Entropy of a five-state model with exclusions on the square lattice

Each site of the infinite square lattice is in one of the states a, b, c, d, e. Nearest neighbours must form one of the pairs aa, ab, bc, bd, cd, ce, de, in either order. All allowed configurations have weight 1. Bound κ = lim Z^(1/N), where Z sums these weights on a rectangle of N sites with free boundaries. The entropy per site is ln κ.

Bounds are rounded outwards (lower ones down, upper ones up). Gaps and percentages come from the printed numbers.

Let λₙ and μₙ be the growth factors of Z per row on an open strip and on a cylinder, with rows of n sites. Building Z column by column instead uses a matrix S that is symmetric, because the weights are mirror symmetric. Rayleigh's principle for S, with half of a strip as trial vector, gives κ^(n−m) ≥ λₙ/λₘ for odd m < n, and tr Sⁿ gives κⁿ ≤ μₙ for even n (Calkin–Wilf).

Each growth factor is the top eigenvalue of a transfer matrix T. Rows equivalent under spatial symmetry or exchanging c with d form one class, as do those joined by a slash, which continue alike. Entry (i, j) sums the weights of all rows of class j that can follow one of class i. Rows that are forbidden, or that nothing can follow, are left out.

Strip of 1, on a, b, c, e: T = [1 1 0 0; 1 0 2 0; 0 1 1 1; 0 0 2 0] has the characteristic factor x⁴ − 2x³ − 4x² + 5x + 2, so λ₁ ≈ 2.6935.
Strip of 2, on aa, ab, bc, cd/ce: T = [1 2 0 0; 1 1 2 0; 0 1 2 3; 0 0 2 3] has the characteristic factor x⁴ − 7x³ + 7x² + 13x − 6, so λ₂ ≈ 5.2270. Closing it changes nothing, so μ₂ = λ₂.
Strip of 3, on aaa, aab, aba, abc, bab, bcb, bcd, bce, cbc, cbd, cdc, cde, cec, ced, ece: T = [1 2 1 0 1 0 0 0 0 0 0 0 0 0 0; 1 1 1 2 0 0 0 0 0 0 0 0 0 0 0; 1 2 0 0 1 2 0 0 0 0 0 0 0 0 0; 0 1 0 0 1 2 1 2 0 0 0 0 0 0 0; 1 0 1 4 0 0 0 0 2 2 0 0 0 0 0; 0 0 1 4 0 0 0 0 2 2 1 0 2 2 0; 0 0 0 1 0 0 1 0 1 1 1 1 1 1 0; 0 0 0 2 0 0 0 0 2 2 1 0 2 2 0; 0 0 0 0 1 2 2 4 0 0 1 2 0 0 2; 0 0 0 0 1 2 2 4 0 0 0 2 0 0 2; 0 0 0 0 0 1 2 2 1 0 1 2 1 0 1; 0 0 0 0 0 0 1 0 1 1 1 1 1 1 0; 0 0 0 0 0 2 2 4 0 0 1 2 0 0 2; 0 0 0 0 0 2 2 4 0 0 0 2 0 0 2; 0 0 0 0 0 0 0 0 2 2 1 0 2 2 0] maps (6, 7, 14, 24, 29, 50, 29, 44, 51, 47, 41, 27, 48, 44, 40) to (63, 75, 149, 253, 312, 531, 311, 469, 538, 497, 430, 287, 509, 468, 421), so 430/41 ≤ λ₃ ≤ 312/29. Numerically, λ₃ ≈ 10.605.
Cylinder of 3, on aaa, aab, bcd/cde: T = [1 3 0; 1 2 0; 0 0 4], so μ₃ = 4.
Cylinder of 4, on aaaa, aaab, abab, abcb, bcbc, bcbd, bcdc, bcec, bced, cdcd, cdce, cece, cede: T = [1 4 2 0 0 0 0 0 0 0 0 0 0; 1 3 1 2 0 0 0 0 0 0 0 0 0; 1 2 1 4 2 2 0 0 0 0 0 0 0; 0 1 1 4 2 2 1 2 2 0 0 0 0; 0 0 1 4 2 2 2 4 4 1 2 2 2; 0 0 1 4 2 2 2 4 4 0 2 2 2; 0 0 0 1 1 1 3 2 2 1 3 1 1; 0 0 0 2 2 2 2 4 4 1 2 2 2; 0 0 0 2 2 2 2 4 4 0 2 2 2; 0 0 0 0 2 0 4 4 0 1 4 2 0; 0 0 0 0 1 1 3 2 2 1 3 1 1; 0 0 0 0 2 2 2 4 4 1 2 2 2; 0 0 0 0 2 2 2 4 4 0 2 2 2] maps (13, 21, 82, 133, 249, 241, 149, 232, 224, 158, 142, 219, 211) to (261, 424, 1649, 2676, 5018, 4860, 2996, 4670, 4512, 3186, 2863, 4404, 4246), so 261/13 ≤ μ₄ ≤ 424/21. Numerically, μ₄ ≈ 20.137.

Each eigenvalue lies between a Rayleigh quotient and the largest ratio (Tv)ᵢ/vᵢ of a positive vector (Collatz–Wielandt), and what follows uses those enclosures unrounded, or the exact values. The table takes the best m, and gives the least gap so far in ln κ over the entropy, Δ ≈ 0.742 per site. The time at n = 5 includes finding μ₅.
n | m | κ ≥ | κ ≤ | gap/Δ | time
2 | 1 | 1.9405 | 2.2863 | 22% | <0.01 s
3 | 1 | 1.9842 | – | 19% | <0.01 s
4 | 3 | 2.0629 | 2.1184 | 3.6% | 0.02 s
5 | 3 | 2.0718 | – | 3.0% | 0.07 s
6 | 5 | 2.0905 | 2.1044 | 0.89% | 0.6 s
7 | 5 | 2.0932 | – | 0.72% | 0.7 s
8 | 7 | 2.0988 | 2.1026 | 0.24% | 16 s

Parity matters here: μ₃^(1/3) = 1.587 is below κ. The trial vector may also weight the states a, b, c, d, e along each side of the strip: (1, 50, 2, 2, 47) lifts √(λ₃/λ₁) from 1.9842 to 2.0650, and (1, 21, 1, 1, 30) lifts √(λ₅/λ₃) from 2.0718 to 2.0996.

Altogether 2.0996 ≤ κ ≤ 2.1026, so 0.7417 ≤ ln κ ≤ 0.7432. Averaging each interaction independently, like Pauling, gives κ ≈ 5 × (13/25)² = 1.3520, whose logarithm lies 59% of Δ below the lower bound.